Carrying a lower bound's operators from one geometry to the next: one C=N bond and one lone pair of the molecule OC1=NCC1 with its C2–N bond stretched to 1.70 Å

The molecule C₃H₅NO (SMILES OC1=NCC1, with its heavy atoms numbered from the left), with its C2–N bond stretched from 1.28 to 1.70 Å. We keep 6 electrons in 5 atom-centred combinations of RHF/6-31G orbitals, and freeze the other 32. They are 1 = sp(C2→N), 2 = sp(N→C2), 3 = sp(N), 4 = p(C2), 5 = p(N).

Let a_p and b_p remove an up and a down electron from orbital p, and E_pq = a_p†a_q + b_p†b_q. Then H = Σ h_pq E_pq + ½ Σ (pq|rs) (E_pq E_rs − δ_qr E_ps) is defined by these rounded integrals, with h_pq = h_qp and (pq|rs) = (qp|rs) = (rs|pq). Any others are set to zero. That can drop small repulsion integrals, apart from their mean field, which we add to h. With that and the rounding, this H is only a model of the active space. Energies are in millihartree.
h11 = −2434, h22 = −3164, h33 = −3217, h44 = −1891, h55 = −2869, h12 = −260, h13 = −92, h23 = −203, h45 = −72
(11|11) = 763, (11|22) = 426, (11|33) = 323, (11|44) = 570, (11|55) = 348, (22|22) = 805, (22|33) = 652, (22|44) = 316, (22|55) = 632, (33|33) = 761, (33|44) = 254, (33|55) = 614, (44|44) = 571, (44|55) = 280, (55|55) = 638
(12|12) = 11, (13|13) = 5, (14|14) = 66, (15|15) = 3, (23|23) = 89, (24|24) = 2, (25|25) = 44, (35|35) = 97, (45|45) = 4
(11|12) = 15, (11|13) = −30, (11|23) = 52, (11|45) = −7, (22|12) = −9, (22|13) = 8, (22|23) = 56, (22|45) = −4, (33|12) = −22, (33|13) = 18, (33|23) = −16, (33|45) = −7, (44|13) = −24, (44|23) = 32, (44|45) = −15, (55|12) = −12, (55|13) = 11, (55|23) = 16, (55|45) = −4
(12|23) = 11, (12|45) = 4, (13|23) = −11, (14|15) = 5, (14|24) = 4, (14|25) = 11, (14|34) = −4, (14|35) = 10, (15|24) = 2, (15|25) = 2, (15|35) = 6, (23|45) = 2, (24|25) = 2, (24|35) = 4, (25|35) = 25, (34|35) = −3

E₀ is the lowest energy of this finite-basis H for 6 electrons with total spin 0. ⟨H⟩ is linear in the moments γ_pq = ⟨E_pq⟩ and Γ(pq|rs) = ⟨E_pq E_rs⟩ − δ_qr γ_ps, the spin-free one- and two-electron reduced density matrices (RDMs). As H is real, we can take the state to be real, with γ_pq = γ_qp and Γ(pq|rs) = Γ(rs|pq) = Γ(qp|sr). Minimizing ⟨H⟩ over all values of the moments that meet a chosen set of necessary conditions is a semidefinite program, and gives a lower bound (the variational 2-RDM method, or bootstrap).

Our operators are the excitations E_pq, the triplet excitations M_pq = √6 b_p†a_q, the singlet pairs S_pq = b_q a_p + b_p a_q, the triplet pairs T_pq = √6 a_q a_p, the hole pairs S† and T†, and c_p = √2 a_p and c†. The square roots only clear fractions. Averaging a state over all directions of its spin leaves γ and Γ unchanged, so we always do so, for trial states too. Then γ and Γ determine the averages of our operators' products. Normal ordering gives
⟨E_pq†E_rs⟩ = δ_pr γ_qs + Γ(qp|rs)
⟨M_pq†M_rs⟩ = 3δ_pr γ_qs − Γ(qp|rs) − 2Γ(qs|rp)
⟨S_pq†S_rs⟩ = Γ(pr|qs) + Γ(ps|qr)
⟨T_pq†T_rs⟩ = Γ(pr|qs) − Γ(ps|qr)
For holes, add 2δ_pq w_rs + 2δ_rs w_pq − δ_ps w_rq − δ_rq w_ps to each Γ(pq|rs), where w = δ − γ.

The N-representability conditions that we impose are:
- Sum rules, two for the number of electrons and one for the total spin: Σ γ_pp = 6, Σ_r Γ(pq|rr) = 5γ_pq and Σ_r Γ(pr|rq) = −γ_pq.
- Box bounds: 0 ≤ γ_pp ≤ 2, 0 ≤ Γ(pp|qq) ≤ 4, and any other γ is within ±1 and Γ within ±2.
- ⟨A†A⟩ ≥ 0 for each single operator A above.
- The square O†O has ⟨O†O⟩ ≥ 0 for every real combination O of the operators in a chosen basis, so that their moment matrix ⟨A†B⟩ is positive semidefinite. It has a block for each type of operator, and the constant 1 counts as type E. Complete blocks give the P (S, T), Q (S†, T†) and G (E, M) conditions.

This H is small enough to diagonalize, so we do that first. To make a trial state, we take the main kets of the exact lowest state, and optimize and round their amplitudes. This trial state, which we don't normalize, gives an upper bound. In its kets, pq creates the singlet pair a_p†b_q† + a_q†b_p†, and pp creates a_p†b_p†.
ψ = 50|11 33 55⟩ + 47|12 33 45⟩ + 45|12 33 55⟩ + 37|22 33 45⟩ + 29|11 33 45⟩ + 24|22 33 55⟩ + 19|22 33 44⟩ + 15|12 33 44⟩ + 7|11 33 44⟩ + 6|14 25 33⟩ − 5|11 22 55⟩ − 3|11 22 33⟩ − 3|11 23 45⟩ − 3|13 22 55⟩ − 3|33 44 55⟩ − 2|11 22 45⟩ − |11 23 44⟩ − |12 44 55⟩ + |13 22 44⟩
Its energy is U ≈ −10625.827, and its correlation energy, counted from the determinant of its most occupied natural orbitals, is 91. The orbitals hold 1.03, 0.98, 1.99, 0.69 and 1.31 electrons. By the gap we mean U minus the lower bound, and by a gain or loss a rise or fall of the lower bound. We also solve with complete blocks beforehand, and use that bound and E₀ to judge our progress and decide when to stop.

We start from 21 operators, and add 15 by a quick search that, after each solve, takes the candidate with the highest estimated gain per operator. That gives this basis:
Block E: all but E13, E15, E24, E34, E43, E54 and E55
Block M: M11, M12, M21, M22, M31
Block S: S11, S12, S22
Block S†: S11†, S12†, S22†
Block T: T12
Block T†: T12†
Block c: c1, c2
Block c†: c1†, c2†
The bound is then −10828.1.

At each step we look for single operators or small groups that would rule out the current minimizer, and shortlist them, mainly by cheap estimates that use ψ. We try each candidate by solving again, and keep the one that raises the bound most per operator. Those that we show or work through are picked afterwards: the winner, and a sample that favours large gains and violations. Choices are made before rounding, and ties or very near ties are broken arbitrarily. Gains, losses and computed bounds follow from the rounded gaps, so a very small gain or loss shows as zero. Moments, matrix entries, weights and other diagnostics are each rounded from unrounded values, so they can disagree in the last digits, or show as zero when small. Numbers are computed in floating point unless they are called proved. Proved bounds are rounded outwards, and the windows between them come from the printed numbers, as do percentages. By the minimizer we mean the optimal moments, taken near their analytic centre if they aren't unique.

In tables, O combines the new operators, and perhaps some already in the basis, so that its square has a negative average at the minimizer.

Steps 1 to 5, showing only what we keep:
step | gap | add | O | ⟨O†O⟩ | in ψ | gain
1 | 202.3 | E15 | E15 + E51 | −2.9 | 1.0 | 45.8
2 | 156.5 | E54 | E45 + E54 − 0.7 E33 | −4.1 | 0.87 | 36.8
3 | 119.7 | E34 | E34 − 0.9 E41 | −3.1 | 0.53 | 27.4
4 | 92.3 | S33† | S33† + 0.9 S11† | −6.7 | 0.50 | 18.8
5 | 73.5 | S55† | S33† + S55† | −0.76 | 0.17 | 17.6

The dual solution is a certificate: it writes ⟨H⟩ as the bound plus nonnegative terms, such as weighted squares. A term's slack is its value in ψ, so the slacks add up to the gap and show where the bound, or ψ, falls short. In a tight certificate, an operator's square can therefore have a large weight only if the operator nearly annihilates ψ. A certificate's split into squares isn't unique, so squares that we quote in different places can come from different splits.

Step 6. The gap is 55.9. We try 30 candidates, and show 10.
(a) The minimizer has Γ(15|42) = −0.57 (−0.34 in ψ; coefficient 4 in ⟨H⟩, counting every term with this moment) and Γ(12|45) = 0.46 (0.63 in ψ; coefficient 8 in ⟨H⟩). For A = M21, B = M11 and C = M45,
⟨A†A⟩ = 3γ11 − 2Γ(11|22) − Γ(12|21) = 1.09
⟨A†B⟩ = −3Γ(11|12) = −1.37, ⟨B†B⟩ = 3γ11 − 3Γ(11|11) = 1.89
⟨A†C⟩ = −Γ(12|45) − 2Γ(15|42) = 0.69, ⟨B†C⟩ = −Γ(11|45) − 2Γ(14|51) = 0.12, ⟨C†C⟩ = 3γ55 − 2Γ(44|55) − Γ(45|54) = 1.46
So O = A + 0.7B − 0.5C has ⟨O†O⟩ = −0.31, against 0.57 in ψ.
Adding M45 gains 7.7.
(b) The minimizer has Γ(24|24) = −2 (−0.01 in ψ; coefficient 2 in ⟨H⟩), γ22 = 1.03, γ44 = 0.76, Γ(22|22) = 0.41 and Γ(44|44) = 0.01. For O = S22† + S44†,
⟨O†O⟩ = [4 − 4γ22 + 2Γ(22|22)] + [4 − 4γ44 + 2Γ(44|44)] + 4Γ(24|24) = 0.70 + 0.98 − 8.00 = −6.32, against 2.2 in ψ.
Adding S44† gains 6.7.
(c) The minimizer has Γ(24|42) = −0.21. For O = E24 + 0.9 E42,
⟨O†O⟩ = [γ44 + Γ(24|42)] + 0.81[γ22 + Γ(24|42)] + 1.8Γ(24|24) = 0.55 + 0.66 − 3.60 = −2.39, against 0.92 in ψ.
Adding E24 gains 9.6.
Gains from other candidates: E43 → 3.0; M24 and M42 → 3.3; M32 → 2.3; M54 → 7.9; S44 → 4.0; S45† → 9.0; T45 → 0.3.
We keep E24, which moves an electron from p(C2) to sp(N→C2). The operator E24 + E14 puts an electron into the bonding combination of sp(N→C2) and sp(C2→N), φ2 + φ1 (where φ_p is orbital p), which already holds 1.94 electrons. So its square averages to only 0.039 in ψ, against 0.39 for E24 alone. The new certificate has E24 in the square of E14 + 0.56 E24 + 0.32 E41 + 0.03 E42 + …, with weight 58, and its cross terms with E24 supply all of the coefficient 2 of Γ(24|24) in ⟨H⟩.

Steps 7 to 11, showing only what we keep:
step | gap | add | O | ⟨O†O⟩ | in ψ | gain
7 | 46.3 | M54 | M54 − 0.5 M12 | −0.45 | 0.48 | 14.4
8 | 31.9 | M44 | M54 + 0.3 M44 | −0.23 | 0.034 | 10.8
9 | 21.14 | M45 | M54 + 0.9 M44 − 0.7 M45 | −1.0 | 0.14 | 5.47
10 | 15.67 | E13 | E44 − 0.8 E13 − 0.8 E33 − 0.7 E23 + 0.7 E54 + 0.3 E11 | −0.15 | 0.10 | 4.37
11 | 11.30 | E43 | E14 + 0.5 E24 − 0.5 E43 − 0.5 E53 − 0.4 E15 | −0.093 | 0.092 | 1.04

With 11 operators added, the gap is 10.26. We stop here, and accept this gap against the 5.26 that complete blocks would leave. We try removing each operator in turn, and drop 9 that add little. We keep these, with a gap of 10.27:
Block E: all but E55
Block M: M11, M12, M21, M22, M31, M44, M45, M54
Block S†: S11†, S12†, S22†, S33†, S55†

The sum-of-squares certificate for the conditions that we chose, rounded to rational numbers and verified in exact arithmetic, proves E₀ ≥ −10636.10. These are some of its main squares:
weight | operator | slack
429 | E11 + 0.65 E44 + 0.28 E21 − 1.95 + … | 1.8
127 | E22 + 0.53 E33 − 0.43 E21 − 1.72 + … | 0.9
79 | E25 + 0.51 E15 + 0.45 E14 − 0.31 E24 + … | 1.0
30 | M54 + 0.58 M11 − 0.57 M12 + 0.48 M44 + … | 0.5
The operator E22 − E21 takes an electron from the antibonding combination of sp(N→C2) and sp(C2→N), φ2 − φ1, which holds only 0.07 electrons. So its square averages to only 0.18 in ψ, against 1.3 for E22 alone.
The operator E25 + E15 puts an electron into the bonding combination of sp(N→C2) and sp(C2→N), φ2 + φ1, which already holds 1.94 electrons. So its square averages to only 0.11 in ψ, against 0.65 for E25 alone.
The operator M11 − M12 takes an electron from the antibonding combination of sp(C2→N) and sp(N→C2), φ1 − φ2, which holds only 0.07 electrons. So its square averages to only 0.20 in ψ, against 1.8 for M11 alone.

With the trial state, we have proved −10636.10 ≤ E₀ ≤ −10625.82, a window of 10.28, or 11% of ψ's correlation energy. Our earlier diagonalization gave E₀ ≈ −10626.42, so the lower bound is off by 9.68 and the upper by 0.60.

The next geometry: one C=N bond and one lone pair of the molecule OC1=NCC1. We number each geometry's orbitals to match the last as well as we can, by their names, integrals and mean-field density, and carry each operator over by those numbers. H now has these integrals:
h11 = −2785, h22 = −3615, h33 = −3241, h44 = −2283, h55 = −3133, h12 = −682, h13 = −44, h23 = −161, h45 = −150
(11|11) = 834, (11|22) = 577, (11|33) = 386, (11|44) = 628, (11|55) = 431, (22|22) = 986, (22|33) = 646, (22|44) = 417, (22|55) = 709, (33|33) = 761, (33|44) = 305, (33|55) = 626, (44|44) = 617, (44|55) = 346, (55|55) = 689
(12|12) = 17, (13|13) = 18, (14|14) = 76, (15|15) = 4, (23|23) = 47, (24|24) = 2, (25|25) = 75, (34|34) = 2, (35|35) = 81, (45|45) = 6
(11|12) = 35, (11|13) = −69, (11|23) = 19, (11|45) = −2, (22|12) = 19, (22|13) = −7, (22|23) = 33, (22|45) = −5, (33|12) = −13, (33|13) = 39, (33|23) = 2, (33|45) = −12, (44|12) = 9, (44|13) = −49, (44|23) = 16, (44|45) = −9, (55|13) = 15, (55|23) = 15, (55|45) = −8
(12|13) = −7, (12|23) = 6, (12|45) = 6, (13|23) = −7, (14|15) = 9, (14|24) = 5, (14|25) = 22, (14|34) = −9, (14|35) = 11, (15|24) = 3, (15|25) = 6, (15|35) = 9, (24|25) = 5, (24|35) = 2, (25|34) = −4, (25|35) = 41, (34|35) = −5

As before, we first diagonalize H, solve with complete blocks, and make a trial state:
ψ = 100|12 33 45⟩ + 97|22 33 45⟩ + 88|12 33 55⟩ + 86|11 33 55⟩ + 74|11 33 45⟩ + 72|22 33 55⟩ + 67|22 33 44⟩ + 53|12 33 44⟩ + 33|11 33 44⟩ + 7|14 25 33⟩ − 6|22 44 55⟩ − 5|11 22 33⟩ − 5|13 22 55⟩ − 4|11 23 44⟩ − 4|12 44 55⟩ − 3|11 22 45⟩ − 3|11 22 55⟩ − 3|11 23 45⟩ + 3|11 23 55⟩ − 3|11 44 55⟩ + 3|13 22 44⟩ − 3|33 44 55⟩
Its energy is U ≈ −12195.052, and its correlation energy, counted from the determinant of its most occupied natural orbitals, is 58. The orbitals hold 0.92, 1.09, 2.00, 0.84 and 1.16 electrons, each rounded separately.

With the same 38 operators, the bound is −12201.75 and the gap is 6.70. This is what removing some of them would lose, for the last H and for this one:
operator | loss before | loss now
E14 | 134.1 | 152.7
E22 | 53.9 | 13.86
E23 | 0.97 | 1.83
E24 | 16.30 | 13.63
E25 | 10.97 | 9.62
E31 | 4.76 | 5.45
E32 | 28.8 | 5.08
E34 | 2.96 | 7.09
E52 | 12.83 | 21.64
M44 | 13.71 | 20.86

Step 1. The gap is 6.70. We try 22 candidates, and show 11.
(a) The minimizer has Γ(35|35) = −0.029 (−0.017 in ψ; coefficient 81 in ⟨H⟩) and Γ(55|55) = 0.511 (0.529 in ψ). For A = S33†, B = S55†, C = S44† and D = S12†,
⟨A†A⟩ = 4 − 4γ33 + 2Γ(33|33) = 0.0127
⟨A†B⟩ = 2Γ(35|35) = −0.0579, ⟨B†B⟩ = 4 − 4γ55 + 2Γ(55|55) = 0.427
⟨A†C⟩ = 2Γ(34|34) = −0.052, ⟨B†C⟩ = 2Γ(45|45) = 0.613, ⟨C†C⟩ = 4 − 4γ44 + 2Γ(44|44) = 1.01
⟨A†D⟩ = 2Γ(13|23) = 0.058, ⟨B†D⟩ = 2Γ(15|25) = 0.057, ⟨C†D⟩ = 2Γ(14|24) = 0.02, ⟨D†D⟩ = 2 − γ11 − γ22 + Γ(11|22) + Γ(12|21) = 1.11
So O = A + 0.5B − 0.23C − 0.1D has ⟨O†O⟩ = −0.0074, against 0.013 in ψ.
Adding S44† gains 0.05.
(b) The minimizer has Γ(15|35) = −0.028 (−0.001 in ψ; coefficient 18 in ⟨H⟩) and Γ(13|33) = 0.001 (0.007 in ψ; coefficient 78 in ⟨H⟩). For A = S13†, B = S33† and C = S55†,
⟨A†A⟩ = 2 − γ11 − γ33 + Γ(11|33) + Γ(13|31) = 0.004
⟨A†B⟩ = −2γ13 + 2Γ(13|33) = −0.014, ⟨B†B⟩ = 4 − 4γ33 + 2Γ(33|33) = 0.013
⟨A†C⟩ = 2Γ(15|35) = −0.06, ⟨B†C⟩ = 2Γ(35|35) = −0.06, ⟨C†C⟩ = 4 − 4γ55 + 2Γ(55|55) = 0.43
So O = A + 0.8B + 0.2C has ⟨O†O⟩ = −0.036, against 0.0089 in ψ.
Adding S13† gains 0.90.
Gains from other candidates: M15, M51 and M52 → 0.26; M23 → 0.08; M32 → 0.26; M33 → 0.54; M41, M42 and M51 → 0.20; M55 → 0.54; S13† and S45† → 1.55; S44† and S45† → 0.81; T14†, T15† and T25† → 0.24.
We keep S13†, which puts a singlet pair into sp(C2→N) and sp(N). Since S13† puts an electron into the nearly full sp(N), it nearly annihilates ψ, and its square averages to only 0.0022 there. The new certificate has S13† in the square of S33† + 0.31 S13† + 0.28 S12† + 0.27 S22† + …, with weight 104, and its cross terms with S13† supply 18 of the coefficient 38 of Γ(11|23) in ⟨H⟩.

Step 2. The gap is 5.80. We try 22 candidates.
Terms with most slack, taking at most one from each block: the square of E52 − E51 + 0.68 E42 − 0.61 E41 + … with weight 69 has 1.1; the square of M54 − 0.86 M12 + 0.68 M44 + 0.55 M11 + … with weight 18 has 0.7.
The off-diagonal moments that lower the minimizer's energy most, relative to ψ, are Γ(14|14) = −0.044 (−0.011 in ψ; coefficient 76 in ⟨H⟩), Γ(25|25) = −0.042 (−0.012 in ψ; coefficient 75 in ⟨H⟩) and Γ(25|35) = −0.013 (0.001 in ψ; coefficient 82 in ⟨H⟩).
As a check, we then solve for each operator not yet in block M, with these gains: M13 → 0.09; M14 → 0.00; M15 → 0.00; M23 → 0.09; M24 → 0.00; M25 → 0.00; M32 → 0.10; M33 → 0.26; M34 → 0.00; M35 → 0.00; M41 → 0.00; M42 → 0.00; M43 → 0.00; M51 → 0.00; M52 → 0.00; M53 → 0.00; M55 → 0.26.
And for each not yet in block S†: S14† → 0.00; S15† → 0.00; S23† → 0.27; S24† → 0.00; S25† → 0.00; S34† → 0.00; S35† → 0.00; S44† → 0.21; S45† → 0.65.
The best of these is also the best of our candidates. We keep S45†, which puts a singlet pair into p(C2) and p(N). The operator S45† + 1.2 S55† puts an electron into the bonding combination of p(C2) and p(N), φ4 + 1.2φ5, which already holds 1.94 electrons. So its square averages to only 0.14 in ψ, against 1.3 for S45† alone. The new certificate has S45† in the square of S13† + 0.8 S55† + 0.5 S12† + 0.41 S45† + …, with weight 23, and its cross terms with S45† supply 19 of the coefficient 22 of Γ(14|35) in ⟨H⟩.

Step 3. The gap is 5.15. We try 22 candidates, and show 9.
Slack in each block or other part of the certificate, leaving out any that rounds to zero: single operators 0.2, E 3.5, M 0.9, S† 0.6.
(a) The minimizer has γ44 = 0.851 (0.842 in ψ) and Γ(12|45) = 0.77 (0.82 in ψ; coefficient 12 in ⟨H⟩). For A = T24†, B = T14† and C = T25†,
⟨A†A⟩ = 6 − 3γ22 − 3γ44 + Γ(22|44) − Γ(24|42) = 1.640
⟨A†B⟩ = −3γ12 + Γ(12|44) − Γ(14|42) = −1.688, ⟨B†B⟩ = 6 − 3γ11 − 3γ44 + Γ(11|44) − Γ(14|41) = 1.799
⟨A†C⟩ = −3γ45 + Γ(22|45) − Γ(24|52) = −1.260, ⟨B†C⟩ = Γ(12|45) − Γ(15|42) = 1.188, ⟨C†C⟩ = 6 − 3γ22 − 3γ55 + Γ(22|55) − Γ(25|52) = 1.084
So O = A + 0.6B + 0.5C has ⟨O†O⟩ = −0.014, against 0.0067 in ψ.
Adding T14†, T24† and T25† gains 0.19.
(b) The minimizer has Γ(24|24) = −0.040 (−0.007 in ψ; coefficient 2 in ⟨H⟩) and γ44 = 0.851 (0.842 in ψ). For A = S22†, B = S44†, C = S45† and D = S12†,
⟨A†A⟩ = 4 − 4γ22 + 2Γ(22|22) = 0.711
⟨A†B⟩ = 2Γ(24|24) = −0.080, ⟨B†B⟩ = 4 − 4γ44 + 2Γ(44|44) = 1.023
⟨A†C⟩ = 2Γ(24|25) = −0.012, ⟨B†C⟩ = −2γ45 + 2Γ(44|45) = −1.131, ⟨C†C⟩ = 2 − γ44 − γ55 + Γ(44|55) + Γ(45|54) = 1.269
⟨A†D⟩ = −2γ12 + 2Γ(12|22) = −0.877, ⟨B†D⟩ = 2Γ(14|24) = 0.007, ⟨C†D⟩ = Γ(14|25) + Γ(15|24) = 0.072, ⟨D†D⟩ = 2 − γ11 − γ22 + Γ(11|22) + Γ(12|21) = 1.106
So O = A + B + 0.9C + 0.7D has ⟨O†O⟩ = −0.041, against 0.058 in ψ.
Adding S44† gains 0.51.
Gains from other candidates: M13 → 0.08; M15, M24 and M25 → 0.07; M23 → 0.07; M41, M42 and M51 → 0.27; M42, M51 and M52 → 0.36; S14†, S15† and S25† → 0.39; T14†, T15† and T25† → 0.25.
We keep S44†, which puts a singlet pair into p(C2). To see why S44† and S45† go together, note that S44†|12 33 55⟩ = −S45†|12 33 45⟩. These kets have amplitudes 88 and 100 in ψ, so they cancel in S44† + 0.88 S45†. Its square averages to 0.029 in ψ, against 1.1 for S44† alone. The new certificate has S44† in the square of S45† + 0.71 S55† + 0.7 S44† + 0.36 S11† + …, with weight 15, and its cross terms with S44† supply 15 of the coefficient 76 of Γ(14|14) in ⟨H⟩.

Step 4. The gap is 4.64. We try 22 candidates, and show 8.
(a) The minimizer has Γ(12|45) = 0.77 (0.82 in ψ; coefficient 12 in ⟨H⟩) and Γ(12|55) = 1.127 (1.142 in ψ; coefficient 0 in ⟨H⟩). For A = S15†, B = S25† and C = S14†,
⟨A†A⟩ = 2 − γ11 − γ55 + Γ(11|55) + Γ(15|51) = 0.530
⟨A†B⟩ = −γ12 + Γ(12|55) + Γ(15|52) = −0.413, ⟨B†B⟩ = 2 − γ22 − γ55 + Γ(22|55) + Γ(25|52) = 0.316
⟨A†C⟩ = −γ45 + Γ(11|45) + Γ(14|51) = −0.509, ⟨B†C⟩ = Γ(12|45) + Γ(15|42) = 0.348, ⟨C†C⟩ = 2 − γ11 − γ44 + Γ(11|44) + Γ(14|41) = 0.55
So O = A + 0.9B + 0.4C has ⟨O†O⟩ = −0.026, against 0.012 in ψ.
Adding S14†, S15† and S25† gains 0.40, though none of them helps alone.
(b) The minimizer has Γ(13|31) = −0.908 (−0.913 in ψ; coefficient 18 in ⟨H⟩) and Γ(12|12) = 0.419 (0.427 in ψ; coefficient 17 in ⟨H⟩). For A = M33, B = M11, C = M21 and D = M12,
⟨A†A⟩ = 3γ33 − 3Γ(33|33) = 0.0027
⟨A†B⟩ = −Γ(11|33) − 2Γ(13|31) = −0.0058, ⟨B†B⟩ = 3γ11 − 3Γ(11|11) = 1.6651
⟨A†C⟩ = −Γ(12|33) − 2Γ(13|32) = −0.0012, ⟨B†C⟩ = −3Γ(11|12) = −1.3237, ⟨C†C⟩ = 3γ11 − 2Γ(11|22) − Γ(12|21) = 1.0734
⟨A†D⟩ = −Γ(12|33) − 2Γ(13|32) = −0.0012, ⟨B†D⟩ = 3γ12 − 3Γ(11|12) = 1.6074, ⟨C†D⟩ = −3Γ(12|12) = −1.2560, ⟨D†D⟩ = 3γ22 − 2Γ(11|22) − Γ(12|21) = 1.600
So O = A + 0.7B + 0.5C − 0.3D has ⟨O†O⟩ = −0.0025, against 0.0066 in ψ.
Adding M33 gains 0.25.
Gains from other candidates: M41, M42 and M51 → 0.28; M42, M51 and M52 → 0.29; M55 → 0.25; S14, S24 and S25 → 0.13; S23† → 0.22; T12† and T45† → 0.10.
We keep M33, which flips the spin in sp(N).

Step 5. The gap is 4.39. We try 22 candidates, and show 8.
add | O | ⟨O†O⟩ | in ψ | gain
M41, M42, M51, M52 | M51 + 0.8 M41 − 0.8 M42 − 0.8 M52 | −0.20 | 0.015 | 0.70
S14, S15, S24, S25 | S14 − 0.8 S15 − 0.8 S24 + 0.8 S25 | −0.092 | 0.0059 | 0.62
S14, S24, S25 | S24 − 0.8 S14 − 0.4 S25 | −0.014 | 0.010 | 0.17
S23† | S23† + 0.43 S22† + 0.36 S12† + 0.05 S55† | −0.0030 | 0.0013 | 0.13
T14, T15, T24, T25 | T14 − 0.8 T15 − 0.8 T24 + 0.8 T25 | −0.063 | 0.020 | 0.36
T12†, T45† | T12† + 0.9 T45† | −0.0069 | 0.0010 | 0.07
T14†, T15†, T24†, T25† | T25† + 0.8 T14† + 0.8 T15† + 0.8 T24† | −0.086 | 0.013 | 0.56
T14†, T15†, T25† | T15† + 0.8 T25† + 0.3 T14† | −0.016 | 0.0061 | 0.17
We keep M41, M42, M51 and M52. Note that M41|12 33 45⟩ = M42|22 33 45⟩. These kets have amplitudes 100 and 97 in ψ, so they cancel in M41 − M42. Its square averages to 0.046 in ψ, against 1.7 for M41 alone. The new certificate has M42 in the square of M51 + 0.82 M41 − 0.79 M42 − 0.77 M52, with weight 4.1, and its cross terms with M42 supply all of the coefficient −10 of Γ(22|45) in ⟨H⟩.

With 8 operators added, the gap is 3.69. We stop here, and accept this gap against the 1.842 that complete blocks would leave. We try removing each operator in turn, but drop none.

The sum-of-squares certificate for the conditions that we chose, rounded to rational numbers and verified in exact arithmetic, proves E₀ ≥ −12198.75. These are some of its main squares:
weight | operator | slack
625 | E11 + 0.56 E44 + 0.31 E21 − 2.19 + … | 0.49
310 | E22 − 0.48 E21 + 0.41 E12 − 1.31 + … | 0.29
208 | E25 + 0.5 E15 + 0.43 E14 + 0.25 E35 + … | 0.45
71 | M11 + 0.72 M21 − 0.67 M12 + 0.66 M33 + … | 0.24

With the trial state, we have proved −12198.75 ≤ E₀ ≤ −12195.05, a window of 3.70, or 6.4% of ψ's correlation energy. Our earlier diagonalization gave E₀ ≈ −12195.18, so the lower bound is off by 3.57 and the upper by 0.13.

Here is a summary, with the gap that each H has if we give it the final basis, or complete blocks:
C2–N in Å | gap at first | added | dropped | kept | gap then | with the final basis | with complete blocks
1.7 | 202.3 | 11 | 9 | 38 | 10.27 | 8.33 | 5.26
1.28 | 6.70 | 8 | 0 | 46 | 3.69 | 3.69 | 1.842